A Robin wall in a quadratic-plus-quartic potential

(a) A particle on x > 0, with ψ′(0) = −(1/4)ψ(0), has H = −d²/dx² + V with V = 2x⁴ + x²/4 (ħ²/2m = 1). Enclose its lowest energy E₀.
(b) A particle on x > 0, with ψ′(0) = −(1/2)ψ(0), has H = −d²/dx² + V with V = 2x⁴ + x²/4 (ħ²/2m = 1). Enclose its lowest energy E₀.
(c) A particle on x > 0, with ψ′(0) = −2ψ(0), has H = −d²/dx² + V with V = 2x⁴ + x²/4 (ħ²/2m = 1). Enclose its lowest energy E₀.

Bounds are rounded outwards (lower ones down, upper ones up). Gaps and percentages come from the rounded numbers as printed.

(a) The energy is ∫(ψ′² + Vψ²) − (1/4)ψ(0)². Completing the square with any W gives ∫((ψ′ + Wψ)² + Uψ²), with U = V + W′ − W², plus a boundary term. The boundary term is (W(0) − 1/4)ψ(0)², so W(0) = 1/4 gives E₀ ≥ inf U.

For W = 1/4, U = 2x⁴ + x²/4 − 1/16, and
  U + 1/16 = 2x⁴ + x²/4 ≥ 0
so E₀ ≥ −1/16 > −0.07.

With W = 1/4 + ax, inf U is largest near a = 1.06. For W = 1/4 + x, U = 2x⁴ + x²/4 + 1 − (x² + x/2 + 1/16), and
  U − 3/5 = 2x⁴ − 3x²/4 − x/2 + 27/80 = (x − 1/2)²(2x² + 2x + 1/8) + (5/8)(x − 7/10)² ≥ 0
so E₀ ≥ 3/5 = 0.6.

With W = 1/4 + ax + bx², inf U is largest near a = 0.973 and b = 0.607. For W = 1/4 + 29x/30 + 2x²/3, U = 2x⁴ + x²/4 + 4x/3 + 29/30 − (4x⁴/9 + 58x³/45 + 1141x²/900 + 29x/60 + 1/16), and
  U − 217/240 = 14x⁴/9 − 58x³/45 − 229x²/225 + 17x/20 = x(x − 4/5)²(14x/9 + 149/165) + (49/165)x(x − 67/70)² ≥ 0
so E₀ ≥ 217/240 > 0.90.

Upper bound. In this form of the energy a trial state needs no condition at 0. Take ψ = (1 + 3x)φ with φ = e^(−5x/2), so that ψ′/φ = 1/2 − 15x/2. Averaging over the normalized φ², ⟨xⁿ⁺¹⟩/⟨xⁿ⟩ = (n + 1)/5, so ⟨x⟩ = 1/5, ⟨x²⟩ = 2/25, ⟨x³⟩ = 6/125, ⟨x⁴⟩ = 24/625, ⟨x⁵⟩ = 24/625 and ⟨x⁶⟩ = 144/3125. Then
  norm = ⟨9x² + 6x + 1⟩ = 18/25 + 6/5 + 1 = 73/25
  kinetic = ⟨225x²/4 − 15x/2 + 1/4⟩ = 9/2 − 3/2 + 1/4 = 13/4
  potential = ⟨18x⁶ + 12x⁵ + 17x⁴/4 + 3x³/2 + x²/4⟩ = 2592/3125 + 288/625 + 102/625 + 9/125 + 1/50 = 9659/6250
Also ψ(0)²/∫φ² = 5, so E₀ ≤ (13/4 + 9659/6250 − 5/4)/(73/25) = 22159/18250 < 1.22.

So 0.90 ≤ E₀ ≤ 1.22, a gap of 30% of the height above the sum of min V and the bare contact level (1.08). Numerically (uncertified) E₀ ≈ 1.020. On the same scale the lower bounds −0.07, 0.60 and 0.90 miss it by 101%, 39% and 11%, and the upper by 19%.

(b) The energy is ∫(ψ′² + Vψ²) − (1/2)ψ(0)². The boundary term is (W(0) − 1/2)ψ(0)², so W(0) = 1/2 gives E₀ ≥ inf U.

For W = 1/2, U = 2x⁴ + x²/4 − 1/4, and
  U + 1/4 = 2x⁴ + x²/4 ≥ 0
so E₀ ≥ −1/4 = −0.25.

With W = 1/2 + ax, inf U is largest near a = 0.806. For W = 1/2 + x, U = 2x⁴ + x²/4 + 1 − (x² + x + 1/4), and
  U − 1/8 = 2x⁴ − 3x²/4 − x + 5/8 = (x − 5/8)²(2x² + 5x/2 + 51/32) + x/64 + 5/2048 ≥ 0
so E₀ ≥ 1/8 = 0.125.

With W = 1/2 + ax + bx², inf U is largest near a = 0.729 and b = 0.683. For W = 1/2 + 29x/40 + 7x²/10, U = 2x⁴ + x²/4 + 7x/5 + 29/40 − (49x⁴/100 + 203x³/200 + 1961x²/1600 + 29x/40 + 1/4), and
  U − 19/40 = x(x − 3/4)²(151x/100 + 71/60) + (1/15)x(x − 3/8)² ≥ 0
so E₀ ≥ 19/40 = 0.475.

Upper bound. Take ψ = (1 + 5x/2)φ with φ = e^(−5x/2), so that ψ′/φ = −25x/4. Averaging over the normalized φ², ⟨xⁿ⁺¹⟩/⟨xⁿ⟩ = (n + 1)/5, so ⟨x⟩ = 1/5, ⟨x²⟩ = 2/25, ⟨x³⟩ = 6/125, ⟨x⁴⟩ = 24/625, ⟨x⁵⟩ = 24/625 and ⟨x⁶⟩ = 144/3125. Then
  norm = ⟨25x²/4 + 5x + 1⟩ = 1/2 + 1 + 1 = 5/2
  kinetic = ⟨625x²/16⟩ = 25/8
  potential = ⟨25x⁶/2 + 10x⁵ + 57x⁴/16 + 5x³/4 + x²/4⟩ = 72/125 + 48/125 + 171/1250 + 3/50 + 1/50 = 1471/1250
Also ψ(0)²/∫φ² = 5, so E₀ ≤ (25/8 + 1471/1250 − 5/2)/(5/2) = 9009/12500 < 0.721.

So 0.475 ≤ E₀ ≤ 0.721, a gap of 30% of the height above the sum of min V and the bare contact level (0.822). Numerically (uncertified) E₀ ≈ 0.5717. On the same scale the lower bounds −0.250, 0.125 and 0.475 miss it by 100%, 54% and 12%, and the upper by 18%.

(c) The energy is ∫(ψ′² + Vψ²) − 2ψ(0)². The boundary term is (W(0) − 2)ψ(0)², so W(0) = 2 gives E₀ ≥ inf U.

For W = 2, U = 2x⁴ + x²/4 − 4, and
  U + 4 = 2x⁴ + x²/4 ≥ 0
so E₀ ≥ −4.

With W = 2 + ax + bx², inf U is largest near a = 0.0845 and b = 0.359. For W = 2 + x/12 + x²/3, U = 2x⁴ + x²/4 + 2x/3 + 1/12 − (x⁴/9 + x³/18 + 193x²/144 + x/3 + 4), and
  U + 47/12 = 17x⁴/9 − x³/18 − 157x²/144 + x/3 = x(x − 1/2)²(17x/9 + 7/96) + (169/96)x(x − 11/26)² ≥ 0
so E₀ ≥ −47/12 > −3.917.

Upper bound. Take ψ = (1 + x)φ with φ = e^(−3x), so that ψ′/φ = −3x − 2. Averaging over the normalized φ², ⟨xⁿ⁺¹⟩/⟨xⁿ⟩ = (n + 1)/6, so ⟨x⟩ = 1/6, ⟨x²⟩ = 1/18, ⟨x³⟩ = 1/36, ⟨x⁴⟩ = 1/54, ⟨x⁵⟩ = 5/324 and ⟨x⁶⟩ = 5/324. Then
  norm = ⟨x² + 2x + 1⟩ = 1/18 + 1/3 + 1 = 25/18
  kinetic = ⟨9x² + 12x + 4⟩ = 1/2 + 2 + 4 = 13/2
  potential = ⟨2x⁶ + 4x⁵ + 9x⁴/4 + x³/2 + x²/4⟩ = 5/162 + 5/81 + 1/24 + 1/72 + 1/72 = 35/216
Also ψ(0)²/∫φ² = 6, so E₀ ≤ (13/2 + 35/216 − 12)/(25/18) = −1153/300 < −3.843.

Take ψ = (1 + 2x + 8x²/3)φ with φ = e^(−4x), so that ψ′/φ = −32x²/3 − 8x/3 − 2. Averaging over the normalized φ², ⟨xⁿ⁺¹⟩/⟨xⁿ⟩ = (n + 1)/8, so ⟨x⟩ = 1/8, ⟨x²⟩ = 1/32, ⟨x³⟩ = 3/256, ⟨x⁴⟩ = 3/512, ⟨x⁵⟩ = 15/4096, ⟨x⁶⟩ = 45/16384, ⟨x⁷⟩ = 315/131072 and ⟨x⁸⟩ = 315/131072. Then
  norm = ⟨64x⁴/9 + 32x³/3 + 28x²/3 + 4x + 1⟩ = 1/24 + 1/8 + 7/24 + 1/2 + 1 = 47/24
  kinetic = ⟨1024x⁴/9 + 512x³/9 + 448x²/9 + 32x/3 + 4⟩ = 2/3 + 2/3 + 14/9 + 4/3 + 4 = 74/9
  potential = ⟨128x⁸/9 + 64x⁷/3 + 184x⁶/9 + 32x⁵/3 + 13x⁴/3 + x³ + x²/4⟩ = 35/1024 + 105/2048 + 115/2048 + 5/128 + 13/512 + 3/256 + 1/128 = 231/1024
Also ψ(0)²/∫φ² = 8, so E₀ ≤ (74/9 + 231/1024 − 16)/(47/24) < −3.856.

So −3.917 ≤ E₀ ≤ −3.856, a gap of 45% of the height above the sum of min V and the bare contact level (0.137). Numerically (uncertified) E₀ ≈ −3.8635. On the same scale the lower bounds −4.000 and −3.917 miss it by 100% and 39%, and the upper bounds −3.843 and −3.856 by 15% and 5.5%.